Casimir bounds for spins 1 on a polyhedron of 4 triangles, 3 quadrilaterals, 2 pentagons and 2 hexagons

All 14 sites have spin s = 1. H = Σ J Sᵢ·Sⱼ over 23 bonds:
J = 1 on the path 1–2–…–14, 1–8, 1–10, 2–7, 3–5, 4–11, 4–12, 5–13, 6–13, 9–14, 12–14
Bound E₀, the lowest of its 4,782,969 energies, by splitting H into solvable pieces.

Bounds are rounded outwards (lower ones down, upper ones up). Gaps, the slack and its shares come from the printed numbers.

If H is a sum of pieces, E₀ is at least the sum of their lowest eigenvalues. S(A) sums the spins on the sites A, so S(A)² = Σ s(s+1) + 2Σ Sᵢ·Sⱼ. Two such spins of sizes a and b, coupled to c (written a ⊗ b → c), have S(A)·S(B) = [c(c+1) − a(a+1) − b(b+1)]/2. Images are under the 4 symmetries generated by (2 10)(3 11)(5 12)(6 14)(7 9) and (1 8)(2 7)(3 6)(4 13)(9 10)(11 14).

Minimizing each bond, E₀ ≥ −23×1×(1 + 1) = −46. That would need S₄·S(3,5,11,12) = −4×2 = −8, below its minimum −5.

A star is a site with some of its neighbours. A linear program shares the couplings among stars:
  0.5 S₄·S(3,5,11,12) ≥ −0.5×1×(4 + 1) = −2.5; likewise S₁₃·S(5,6,12,14)
  0.5 S₅·S(3,4,6,13) ≥ −0.5×1×(4 + 1) = −2.5; likewise S₁₂·S(4,11,13,14)
  0.5 S₁·S(2,8,10) ≥ −0.5×1×(3 + 1) = −2; likewise S₈·S(1,7,9)
  0.5 S₂·S(1,3,7) ≥ −0.5×1×(3 + 1) = −2; likewise S₇·S(2,6,8), S₉·S(8,10,14) and S₁₀·S(1,9,11)
  0.5 S₃·S(2,4,5) ≥ −0.5×1×(3 + 1) = −2; likewise S₆·S(5,7,13), S₁₁·S(4,10,12) and S₁₄·S(9,12,13)
Pairs in several pieces get their full J: 2×0.5 = 1 on 1–2, 1–8, 2–3, 2–7, 3–4, 3–5, 4–5 (and pairs equivalent by symmetry). So E₀ ≥ −2×2.5 − 2×2.5 − 2×2 − 4×2 − 4×2 = −30. No weights do better: ⟨Sᵢ·Sⱼ⟩ = −1 on 1–2, 1–10, 2–3, 4–5, 4–12, 5–13, 6–7, 7–8, 8–9, 9–14, 10–11, 12–13; −2 on 1–8, 2–7, 9–10; −1.5 on 3–4, 3–5, 4–11, 5–6, 6–13, 11–12, 12–14, 13–14 obeys all such inequalities at this energy. But it makes S(3,4,5)² = 6 + 2×(−2×1.5 − 1) = −2, below its minimum 0.

Adding triangles:
  0.5 S₂·S(1,3,7) ≥ −0.5×1×(3 + 1) = −2; likewise S₇·S(2,6,8), S₉·S(8,10,14) and S₁₀·S(1,9,11)
  0.5 S₂·S(1,3) ≥ −0.5×1×(2 + 1) = −1.5; likewise S₇·S(6,8), S₉·S(8,14) and S₁₀·S(1,11)
  0.5 S(3,4,5)² ≥ 0; likewise S(4,11,12)², S(5,6,13)² and S(12,13,14)²
  S₁·S₈ ≥ −1×(1 + 1) = −2
Pairs in several pieces get their full J: 2×0.5 = 1 on 1–2, 2–3, 2–7 (and pairs equivalent by symmetry). Subtract the squares' s(s+1) terms, 6×2 = 12. So E₀ ≥ −4×2 − 4×1.5 − 2 − 12 = −28. Bicliques such as S(1,7)·S(2,8) gain nothing.

S(A)², S(B)² and S(A)·S(B) commute, so mixed pieces are solvable too, bonded or not:
  −(4/21) S(3,5)·S(11,12,13) + (1/7) S(3,5)² + (1/42) S(11,12,13)² is least at 2 ⊗ 3 → 5: −(4/21)×6 + (1/7)×6 + (1/42)×12 = 0 [4 images]
  (6/7) S₄·S(3,5,11,12) + (4/21) S(3,5,11,12)² is least at 1 ⊗ 2 → 1: (6/7)×(−3) + (4/21)×6 = −10/7 [2 images]
  (2/7) S₅·S(3,4,6,13) + (1/14) S(3,4,6,13)² is least at 1 ⊗ 2 → 1: (2/7)×(−3) + (1/14)×6 = −3/7 [2 images]
  (1/2) S₁·S(2,8,10) ≥ −(1/2)×1×(3 + 1) = −2; likewise S₈·S(1,7,9)
  (1/2) S₂·S(1,3,7) ≥ −(1/2)×1×(3 + 1) = −2; likewise S₇·S(2,6,8), S₉·S(8,10,14) and S₁₀·S(1,9,11)
  (1/2) S₂·S₃ ≥ −(1/2)×1×(1 + 1) = −1; likewise S₆·S₇, S₉·S₁₄ and S₁₀·S₁₁
  −(1/7) S₃·S₆ ≥ −(1/7)×1×1 = −1/7; likewise S₁₁·S₁₄
  −(2/7) S₄·S₁₃ ≥ −(2/7)×1×1 = −2/7
Pairs in several pieces get their full J: 2×1/2 = 1 on 1–2, 1–8, 2–3, 2–7; 6/7 + 1/7 = 1 on 3–4; 8/21 + 2×2/7 + 1/21 = 1 on 3–5; 1/7 − 1/7 = 0 on 3–6; 8/21 − 2×4/21 = 0 on 3–11, 3–12; 1/7 + 1/21 − 4/21 = 0 on 3–13; 6/7 + 2/7 + 1/21 − 4/21 = 1 on 4–5; 2×1/7 − 2/7 = 0 on 4–13; 2×8/21 − 4×4/21 = 0 on 5–12 (and pairs equivalent by symmetry). Subtract the squares' s(s+1) terms, (74/21)×2 = 148/21. So E₀ ≥ −2×10/7 − 2×3/7 − 2×2 − 4×2 − 4×1 − 2×1/7 − 2/7 − 148/21 = −82/3.

Any state's mean energy bounds E₀ from above. A collinear state with 2, 4, 6, 8, 10, 14 down frustrates 3–5, 5–13, 11–12, 12–13 and gives −19×1 + 4×1 = −15. In a coupled state Sᵢ acts as gᵢS(A) (projection theorem), with g = 1 at first. Joining A to B adds the energy K times the product S(A)·S(B), where K = Σ J gᵢgⱼ over the bonds between them:
  Align S(1,3,7) to 3: g = 1/3.
  Align S(4,6,14) to 3: g = 1/3.
  Align S(5,12) to 2: g = 1/2.
  S(4,6,14) with S(5,12), 3 ⊗ 2 → 3: product (12 − 12 − 6)/2 = −3, K = 4×1×(1/3)×(1/2) = 2/3, energy −2; g scales by (12 − 3)/12 = 3/4 and 1/4.
  S(4,5,6,12,14) with S₁₃, 3 ⊗ 1 → 2: product (6 − 12 − 2)/2 = −4, K = 2×1×(1/8) + 2×1×(1/4) = 0.75, energy −3; g scales by (12 − 4)/6 = 4/3 and −1/3.
  S(1,3,7) with S₂, 3 ⊗ 1 → 2: product (6 − 12 − 2)/2 = −4, K = 3×1×(1/3) = 1, energy −4; g scales by (12 − 4)/6 = 4/3 and −1/3.
  S(1,2,3,7) with S₉, 2 ⊗ 1 → 3: product (12 − 6 − 2)/2 = 2, K = 0, energy 0; g scales by (6 + 2)/12 = 2/3 and 1/3.
  S(1,2,3,7,9) with S₈, 3 ⊗ 1 → 2: product (6 − 12 − 2)/2 = −4, K = 2×1×(8/27) + 1×(1/3) = 25/27, energy −100/27; g scales by (12 − 4)/6 = 4/3 and −1/3.
  S(4,5,6,12,13,14) with S₁₀, 2 ⊗ 1 → 3: product (12 − 6 − 2)/2 = 2, K = 0, energy 0; g scales by (6 + 2)/12 = 2/3 and 1/3.
  S(1,2,3,7,8,9) with S₁₁, 2 ⊗ 1 → 3: product (12 − 6 − 2)/2 = 2, K = 0, energy 0; g scales by (6 + 2)/12 = 2/3 and 1/3.
  S(1,2,3,7,8,9,11) with S(4,5,6,10,12,13,14), 3 ⊗ 3 → 0: product (0 − 12 − 12)/2 = −12, K = 1358/2187, energy −5432/729.
So E₀ ≤ −2 − 3 − 4 − 100/27 − 5432/729 < −20.155, with S = 0.

method | certified E₀ | relative gap to −22.385
23 bonds | ≥ −46.000 | 105%
+ 84 stars | ≥ −30.000 | 34%
+ 4 triangles | ≥ −28.000 | 25%
+ 3 bicliques | ≥ −28.000 | 25%
21 pieces as above | ≥ −27.334 | 22%
best mixed pieces found on pairs, ≤ 6 connected sites, stars or bicliques (0.3 s) | ≥ −25.466 | 14%
SDP, ⟨O†O⟩ ≥ 0 for O linear in the spins (29 moments, <0.1 s) | ≥ −33.616 | 50%
SDP, O quadratic (1137 moments, 2 s) | ≥ −23.155 | 3.4%
collinear | ≤ −15.000 | 33%
coupled | ≤ −20.155 | 10%
matrix-product state (80 multiplets kept, S = 0, 2 s) | ≤ −22.385 | 0

Uncertified ⟨Sᵢ·Sⱼ⟩, averaged over images, in the matrix-product state (coupled state in brackets): −1.234 (−1.226) on 1–2, −1.298 (−1.185) on 1–8, −1.305 (−1.040) on 2–3, −1.190 (−1.259) on 2–7, −0.826 (−0.898) on 3–4, −0.540 (−0.449) on 3–5, −0.772 (−0.500) on 4–5. The last split's slack, −22.385 + 27.334 = 4.949, divides among its pieces by how far their means in that state (from unrounded correlations) exceed their minima:
piece | mean | minimum | share with images
0.5 S₂·S₃ | −0.65 | −1 | 28%
−(4/21) S(3,5)·S(11,12,13) + (1/7) S(3,5)² + (1/42) S(11,12,13)² | 0.315 | 0 | 25%
0.5 S₂·S(1,3,7) | −1.864 | −2 | 11%
(6/7) S₄·S(3,5,11,12) + (4/21) S(3,5,11,12)² | −1.18 | −10/7 | 10%
−(1/7) S₃·S₆ | 0.09 | −1/7 | 9%
−(2/7) S₄·S₁₃ | 0.06 | −2/7 | 7%
0.5 S₁·S(2,8,10) | −1.88 | −2 | 5%
(2/7) S₅·S(3,4,6,13) + (1/14) S(3,4,6,13)² | −0.33 | −3/7 | 4%
Rounding makes the shares total 99%.